CO₄³⁷⁺ as a regular pentagon: a lower bound from the local energy, built term by term

An electron moves around these fixed nuclei, with positions (x, y, z) in bohr:
  1: charge 6 at (0.384, 0, 0)
  2: charge 8 at (0.149, 0.324, 0)
  3: charge 8 at (−0.231, 0.2, 0)
  4: charge 8 at (−0.231, −0.2, 0)
  5: charge 8 at (0.149, −0.324, 0)
E is the ground-state energy. In atomic units, without the constant repulsion between the nuclei, H = −∇²/2 + V, where V is the sum over the nuclei of −(charge)/(distance from the nucleus). Write Δ for ∇².
A variational calculation with many Gaussians gives E ≈ −102.79 (computed). The task is to prove a lower bound without a basis set.

Terms that are alike share a coefficient, and are written as sums:
  Σ is over all the nuclei
  Σ_A is over nucleus 1
  Σ_B is over nuclei 2 and 5
  Σ_C is over nuclei 3 and 4
  Σ_K is over the pairs (1, 2) and (1, 5), 0.40 apart
  Σ_L is over the pairs (2, 3) and (5, 4), 0.40 apart
  Σ_M is over the pair (3, 4), 0.40 apart
Inside a sum, a is the electron's distance from the first nucleus and b from the second. So |∇a| = 1 and Δa = 2/a, and c = ∇a·∇b is the cosine of the angle between the directions to the two nuclei. Also r² = x² + y² + z².

The local energy of φ = exp(−S) is
  W = Hφ/φ = V + ΔS/2 − |∇S|²/2.
For any state ψ, integration by parts gives ⟨ψ|H − W|ψ⟩ = ∫|∇ψ − ψ∇φ/φ|²/2 ≥ 0, so E ≥ inf W (Barta's inequality). Here S must be finite inside the region. It may have cusps, but no kink across a surface, which would add a delta function to W. W is concave in the coefficients of S, so optimizing them is a convex problem with one constraint for each configuration, and only a few constraints are active. Adding a multiple of f to S changes W at the rate Δf/2 − ∇S·∇f. It can raise the best bound by at most its coefficient times the sum of these rates, weighted by the active constraints' Lagrange multipliers. Limits are for ε → 0⁺. Where W diverges, the constraint is that its leading coefficient is not negative, and the rates are those of that coefficient. The rates use the printed coefficients. Multipliers and optimized values are only computed. The multipliers add up to 1, apart from those where W diverges, and negligible ones are left out. “Proved” means that W ≥ the bound was verified for all configurations by interval arithmetic on boxes, with 1/r as a coordinate far away, and with each pole bounded through its coefficient. Proved bounds are rounded down, and the gaps and their percentages come from the bounds and E as printed.

Start with S = α Σ_A(a) + β Σ_B(a) + γ Σ_C(a), a product of orbitals on all the nuclei. W's poles at the nuclei must not be negative, so α ≥ 6, β ≥ 8 and γ ≥ 8. But far away all the ∇a are parallel, so |∇S|² tends to at least 1444, and the best bound is only −722. S needs each cusp only near its own nucleus.

Each new term comes from a scan of simple ones, with additive constants sized from the variational calculation. Every candidate in turn is added, with all the coefficients roughly optimized, and one is picked by how close its bound comes to the computed E, with a penalty for a long formula. The other candidates shown are sampled afterwards, favouring those that gain, but leaving out any that beat it or nearly tie. Pairs of the candidates shown are tried too, though some may be skipped. A pair is kept only if it looks clearly better than those tried that include the term picked and have no tiny coefficient. The search also tries dropping a term that it added earlier. These tries are reported only when they are adopted.

Round 1. About 290 candidates are tried for a term δf, including these:
  f = 1/(0.1 + r²), Δf = 8r²/(0.1 + r²)³ − 6/(0.1 + r²)².
  f = ln(Σ(exp(−6a))), for which, with m for the sum, ∇m = Σ((−6 exp(−6a))∇a), Δm = Σ((36 − 12/a) exp(−6a)) and Δf = Δm/m − |∇m|²/m².
  f = Σ_L(1/(0.1 + ab)), Δf = Σ_L(−2a/(b(0.1 + ab)²) − 2b/(a(0.1 + ab)²) − 2c/(0.1 + ab)² + 2a²/(0.1 + ab)³ + 2b²/(0.1 + ab)³ + 4abc/(0.1 + ab)³).
  f = 1/(0.03 + r²), Δf = 8r²/(0.03 + r²)³ − 6/(0.03 + r²)².
With all the coefficients optimized again:
  f | best δ | bound
  1/(0.1 + r²) | no gain (meaning under about 1% of what is left to gain)
  ln(Σ(exp(−6a))) | −1.6 | −107
  Σ_L(1/(0.1 + ab)) | −0.53 | −152
  1/(0.03 + r²) | no gain
Keep ln(Σ(exp(−6a))), so that S = α Σ_A(a) + β Σ_B(a) + γ Σ_C(a) + δ ln(Σ(exp(−6a))).
With δ = −1.6, γ = 0.4, β = 0.8 and α = −0.42, E ≥ −107.4 is proved, which leaves a gap of 4.6 to the computed E.
At the optimum, the active constraints are:
  (1) (−0.03, 0, 0), 0.28 from nuclei 3 and 4: multiplier 0.62
  (2) (−0.284, 0.252, 0), 0.074 from nucleus 3: multiplier 0.23
  (3) (0.22, 0.38, 0), 0.090 from nucleus 2: multiplier 0.15

Round 2. About 280 candidates are tried for a term ηf, including these:
  f = ln(Σ_A(exp(−4a)) + Σ_B(exp(−4a)) + 0.03 Σ_C(exp(−4a))).
  f = ln(Σ_A(exp(−4a)) + Σ_B(exp(−4a)) + 2 Σ_C(exp(−4a))).
  f = ln(Σ_A(exp(−10a)) + Σ_B(exp(−10a)) + 0.5 Σ_C(exp(−10a))).
  f = x²y²/(0.1 + r²)², Δf = 2x²/(0.1 + r²)² + 2y²/(0.1 + r²)² − 44x²y²/(0.1 + r²)³ + 24r²x²y²/(0.1 + r²)⁴.
  f = Σ_B(ln(0.1 + a²)), Δf = Σ_B(6/(0.1 + a²) − 4a²/(0.1 + a²)²).
With all the coefficients optimized again:
  f | rates at (1), (2), (3) | weighted sum | best η | bound
  ln(Σ_A(exp(−4a)) + Σ_B(exp(−4a)) + 0.03 Σ_C(exp(−4a))) | −8.36, 23.3, 4.14 | 0.80 | 0.52 | −107.0
  ln(Σ_A(exp(−4a)) + Σ_B(exp(−4a)) + 2 Σ_C(exp(−4a))) | −4.2, 0.040, 13 | −0.64 | −1.6 | −106.7
  ln(Σ_A(exp(−10a)) + Σ_B(exp(−10a)) + 0.5 Σ_C(exp(−10a))) | 20, −20, 1.1 | 8.0 | 0.18 | −106.1
  x²y²/(0.1 + r²)² | 0.088, −6.8, −5.5 | −2.3 | −0.82 | −106.3
  Σ_B(ln(0.1 + a²)) | 19, −36, −8.9 | 2.2 | 0.17 | −107.1
Keep ln(Σ_A(exp(−10a)) + Σ_B(exp(−10a)) + 0.5 Σ_C(exp(−10a))), so that S = α Σ_A(a) + β Σ_B(a) + γ Σ_C(a) + δ ln(Σ(exp(−6a))) + η ln(Σ_A(exp(−10a)) + Σ_B(exp(−10a)) + 0.5 Σ_C(exp(−10a))).
With η = 0.18, δ = −2, γ = 0.3, β = 0.4 and α = −0.1, E ≥ −106.3 is proved, which leaves a gap of 3.5.
At the optimum, the active constraints are:
  (1) (0.04, 0.13, 0.07), 0.23 from nucleus 2: multiplier 0.64
  (2) (−0.293, 0.241, 0), 0.074 from nucleus 3: multiplier 0.21
  (3) (0.226, 0.371, 0), 0.090 from nucleus 2: multiplier 0.15

Round 3. About 270 candidates are tried for a term ζf, including these:
  f = x²/(0.1 + r²)², Δf = 2/(0.1 + r²)² − 28x²/(0.1 + r²)³ + 24r²x²/(0.1 + r²)⁴.
  f = Σ_L(1/(a + b)), Δf = Σ_L(−2/(a(a + b)²) − 2/(b(a + b)²) + 4(1 + c)/(a + b)³).
  f = 1/Σ(1/(0.1 + a)), for which, with m for the sum, ∇m = Σ((−1/(0.1 + a)²)∇a), Δm = Σ(2/(0.1 + a)³ − 2/(a(0.1 + a)²)) and Δf = 2|∇m|²/m³ − Δm/m².
  f = x²y²/(0.01 + r²)², Δf = 2x²/(0.01 + r²)² + 2y²/(0.01 + r²)² − 44x²y²/(0.01 + r²)³ + 24r²x²y²/(0.01 + r²)⁴.
  f = Σ_L(ln(a² + b²)), Δf = Σ_L(12/(a² + b²) − 4a²/(a² + b²)² − 4b²/(a² + b²)² − 8abc/(a² + b²)²).
  f = x²y²/(0.1 + r²)².
With all the coefficients optimized again:
  f | rates at (1), (2), (3) | weighted sum | best ζ | bound
  x²/(0.1 + r²)² | 54, −15, −7.1 | 30 | 0.0039 | −106.1
  Σ_L(1/(a + b)) | −8.8, 45, 49 | 11 | 0.059 | −105.7
  1/Σ(1/(0.1 + a)) | 0.067, −0.25, −0.63 | −0.10 | −1.7 | −106.0
  x²y²/(0.01 + r²)² | 6.7, −9.8, −8.2 | 1 | no gain
  Σ_L(ln(a² + b²)) | 29.4, −49.1, −54.7 | 0.3 | no gain
  x²y²/(0.1 + r²)² | 0.92, −6.4, −5.8 | −1.6 | −0.67 | −105.6
Keep x²y²/(0.1 + r²)², so that S = α Σ_A(a) + β Σ_B(a) + γ Σ_C(a) + δ ln(Σ(exp(−6a))) + η ln(Σ_A(exp(−10a)) + Σ_B(exp(−10a)) + 0.5 Σ_C(exp(−10a))) + ζx²y²/(0.1 + r²)².
With ζ = −0.7, η = 0.15, δ = −1.85, γ = 0.4, β = 1 and α = −0.9, E ≥ −105.8 is proved, which leaves a gap of 3.0.

Round 4. About 270 candidates are tried for a term κf, including these:
  f = ln(Σ_A(exp(−10a)) + 0.03 Σ_B(exp(−10a)) + Σ_C(exp(−10a))).
  f = ln(Σ_A(exp(−6a)) + 0.03 Σ_B(exp(−6a)) + Σ_C(exp(−6a))).
  f = (x³ − 3xy²)/(0.1 + r²)², Δf = −36x³/(0.1 + r²)³ + 108xy²/(0.1 + r²)³ + 24r²x³/(0.1 + r²)⁴ − 72r²xy²/(0.1 + r²)⁴.
  f = Σ_B(ln(0.2 + a)), Δf = Σ_B(2/(a(0.2 + a)) − 1/(0.2 + a)²).
  f = Σ_K(ab/(0.05 + a + b)), Δf = Σ_K(2a/(b(0.05 + a + b)) + 2b/(a(0.05 + a + b)) + 2c/(0.05 + a + b) − 2a(2 + c)/(0.05 + a + b)² − 2b(2 + c)/(0.05 + a + b)² + 4ab(1 + c)/(0.05 + a + b)³).
With all the coefficients optimized again:
  f | best κ | bound
  ln(Σ_A(exp(−10a)) + 0.03 Σ_B(exp(−10a)) + Σ_C(exp(−10a))) | 0.027 | −105.39
  ln(Σ_A(exp(−6a)) + 0.03 Σ_B(exp(−6a)) + Σ_C(exp(−6a))) | 0.13 | −105.28
  (x³ − 3xy²)/(0.1 + r²)² | 0.014 | −105.45
  Σ_B(ln(0.2 + a)) | −0.30 | −105.06
  Σ_K(ab/(0.05 + a + b)) | −0.53 | −105.37
Keep Σ_B(ln(0.2 + a)), so that S = α Σ_A(a) + β Σ_B(a) + γ Σ_C(a) + δ ln(Σ(exp(−6a))) + η ln(Σ_A(exp(−10a)) + Σ_B(exp(−10a)) + 0.5 Σ_C(exp(−10a))) + ζx²y²/(0.1 + r²)² + κ Σ_B(ln(0.2 + a)).
With κ = −0.3, ζ = −1, η = 0.14, δ = −1.83, γ = 0.37, β = 1.9 and α = −1.5, E ≥ −105.2 is proved, which leaves a gap of 2.4.

So far, S = −1.5 Σ_A(a) + 1.9 Σ_B(a) + 0.37 Σ_C(a) − 1.83 ln(Σ(exp(−6a))) + 0.14 ln(Σ_A(exp(−10a)) + Σ_B(exp(−10a)) + 0.5 Σ_C(exp(−10a))) − x²y²/(0.1 + r²)² − 0.3 Σ_B(ln(0.2 + a))
gives E ≥ −105.2. The gap is 2.3% of the binding energy, −E.

The search went further. Those steps are left out, as each gained little or was not proved, but they did lead to a better bound. The best one proved is E ≥ −104.66, which leaves a gap of 1.9, and comes from
  S = −1.6 Σ_A(a) + 2.193 Σ_B(a) + 0.36 Σ_C(a) − 1.772 ln(Σ(exp(−6a))) + 0.11 ln(Σ_A(exp(−10a)) + Σ_B(exp(−10a)) + 0.5 Σ_C(exp(−10a))) − 0.7x²y²/(0.1 + r²)² − 0.4 Σ_B(ln(0.2 + a)) − 0.7 Σ_L((a − b)⁴) + 0.03 Σ_M(1/(a + b)).